Sturmian bounds for He₃H₂⁷⁺ as a piece of the triangular lattice

Nuclei 1–5, of charges 1, 2, 1, 2, 2, are fixed in the xy plane at (0,0), (2,0), (3,1), (5,1) and (7,1), with x in units of 0.3 and y in units of 0.3√3. An electron in ℝ³, at distances r₁, …, r₅ from them, has H = −½Δ − 1/r₁ − 2/r₂ − 1/r₃ − 2/r₄ − 2/r₅ in atomic units. We enclose its ground energy E.

Bounds are rounded outwards (lower ones down, upper ones up), and the ratios Mv/v up for E's lower bound and down for its upper one. Gaps and percentages of −E come from the printed bounds.

The point group is Cs, and no two sites are equivalent. The table gives the distances Rᵢⱼ, the potential of the other charges Zⱼ, and ⟨H⟩ (rounded up) in each nucleus's own 1s orbital. Distances, overlaps and matrices are shown rounded, but used unrounded.
site | to 1 | to 2 | to 3 | to 4 | to 5 | Σ Zⱼ/Rᵢⱼ | 1s energy
1 | 0 | 0.6 | 1.04 | 1.59 | 2.16 | 6.48 | −4.95
2 | 0.6 | 0 | 0.6 | 1.04 | 1.59 | 6.52 | −7.75
3 | 1.04 | 0.6 | 0 | 0.6 | 1.2 | 9.30 | −6.00
4 | 1.59 | 1.04 | 0.6 | 0 | 0.6 | 7.55 | −8.45
5 | 2.16 | 1.59 | 1.2 | 0.6 | 0 | 5.89 | −7.19
Site 4 gives E ≤ −8.45, and merging all 8 units of charge gives E ≥ −32.

In the inner product of −½Δ + k²/2, k/rᵢ = Σₙ Pᵢₙ/n, where Pᵢₙ projects on the n² Sturmians of shell n about site i (hydrogen orbitals, all with exponent k). So H ≥ −k²/2 exactly when K = Σ ZᵢPᵢₙ/n is at most k (Birman–Schwinger). Past shell N, replacing 1/n by 1/(N+1) raises K and gives a lower bound on E, while replacing it by 0 gives an upper bound. As Σₙ Pᵢₙ = 1, either leaves a finite matrix.

For N = 1, K ≤ 4 + ½Σ ZᵢPᵢ₁, and that sum's nonzero eigenvalues are those of Mᵢⱼ = S(Rᵢⱼ)Zⱼ, with the overlap S(R) = (1+kR)e^(−kR). For a positive v, the top one lies between the least and greatest (Mv)ᵢ/vᵢ (Collatz–Wielandt). At k = 5.3, S(0.6) = 0.174, S(1.04) = 0.026, S(1.2) = 0.013, S(1.59) = 0.0021 and the rest are under 0.0005. Here are M and a v:
M | 1 | 2 | 3 | 4 | 5 | v | Mv/v
1 | 1 | 0.348 | 0.026 | 0.004 | <0.001 | 1 | 1.379
2 | 0.174 | 2 | 0.174 | 0.053 | 0.004 | 1 | 2.405
3 | 0.026 | 0.348 | 1 | 0.348 | 0.025 | 1 | 1.748
4 | 0.002 | 0.053 | 0.174 | 2 | 0.348 | 1 | 2.577
5 | <0.001 | 0.004 | 0.013 | 0.348 | 2 | 1 | 2.365
So K ≤ 4 + 2.577/2 ≤ 5.3, and E ≥ −14.045.
For the upper bound, K ≥ Σ ZᵢPᵢ₁. At k = 3.2, S(0.6) = 0.428, S(1.04) = 0.156, S(1.2) = 0.104, S(1.59) = 0.038 and S(2.16) = 0.0078. Here are M and a v:
M | 1 | 2 | 3 | 4 | 5 | v | Mv/v
1 | 1 | 0.856 | 0.156 | 0.076 | 0.016 | 5 | 3.318
2 | 0.428 | 2 | 0.428 | 0.311 | 0.076 | 10 | 3.242
3 | 0.156 | 0.856 | 1 | 0.856 | 0.208 | 11 | 3.243
4 | 0.038 | 0.311 | 0.428 | 2 | 0.856 | 15 | 3.218
5 | 0.008 | 0.076 | 0.104 | 0.856 | 2 | 12 | 3.231
So K reaches 3.218 ≥ 3.2, and E ≤ −5.12.

More shells, with k tuned, give these bounds in interval arithmetic. Only functions invariant under Cs are needed, as the ground state is positive.
N | functions | tail 8/(N+1) | lower | upper | gap/(−E) | time
1 | 5 | 4 | −13.6 | −5.1 | 91% | 20 ms
2 | 20 | 8/3 | −10.4 | −7.0 | 37% | 30 ms
3 | 50 | 2 | −9.65 | −8.38 | 14% | 40 ms
4 | 100 | 8/5 | −9.45 | −8.92 | 5.7% | 50 ms
6 | 280 | 8/7 | −9.35 | −9.21 | 1.5% | 0.1 s
8 | 600 | 8/9 | −9.329 | −9.275 | 0.58% | 0.6 s
12 | 1820 | 8/13 | −9.317 | −9.300 | 0.18% | 6.8 s
From N = 8 to 12 the gap falls like N^−2.9. The upper bound passes site 4's −8.45 by N = 4. An uncertified Ritz calculation in 278 Gaussians gives −9.311.

A cut only misprices the weight beyond it. Here, uncertified, are the N = 12 trial state's weights ⟨Pᵢₙ⟩ in percent, the Gaussians' ⟨1/rᵢ⟩ = −∂E/∂Zᵢ, and the same derivative of the N = 2 lower bound.
site | n=1 | 2 | 3 | 4 | 5 | 6 | n>6 | ⟨1/rᵢ⟩ | at N=2
1 | 2.5 | 11.0 | 21.4 | 23.3 | 18.2 | 9.9 | 13.7 | 0.809 | 1.25
2 | 19.7 | 23.7 | 26.3 | 16.9 | 6.4 | 2.7 | 4.3 | 1.36 | 1.58
3 | 32.3 | 39.3 | 18.3 | 6.1 | 1.6 | 0.8 | 1.6 | 1.75 | 1.77
4 | 58.6 | 25.6 | 10.8 | 2.5 | 1.1 | 0.5 | 0.9 | 2.22 | 2.79
5 | 20.3 | 30.2 | 26.7 | 12.5 | 5.0 | 2.0 | 3.3 | 1.44 | 2.20
So ⟨−½Δ⟩ ≈ −9.311 + 0.809 + 2×1.36 + 1.75 + 2×2.22 + 2×1.44 ≈ 3.3. Cutting only some sites from 8 shells to 2 drops the lower bound from −9.329 to −9.630 for {1} (3.2% of −E), −9.620 for {2} (3.1%), −9.556 for {5} (2.4%), −9.379 for {4} (0.54%) and −9.372 for {3} (0.46%).

Multiplying every length by t, at N = 8, with the nuclear repulsion U ≥ 27.84/t:
t | E | gap/(−E) | E + U at least
0.25 | [−19.938, −19.918] | 0.10% | 91.4
0.5 | [−14.181, −14.153] | 0.20% | 41.4
0.75 | [−11.180, −11.141] | 0.35% | 25.9
1 | [−9.329, −9.275] | 0.58% | 18.5
1.25 | [−8.071, −8.000] | 0.89% | 14.2
1.5 | [−7.163, −7.069] | 1.3% | 11.3
2 | [−5.96, −5.79] | 2.9% | 7.96
E rises with t (Lieb–Simon), so each row's lower bound holds out to the next, starting from −32 at t = 0. That keeps E + U above He⁺'s −2 for all t ≤ 2.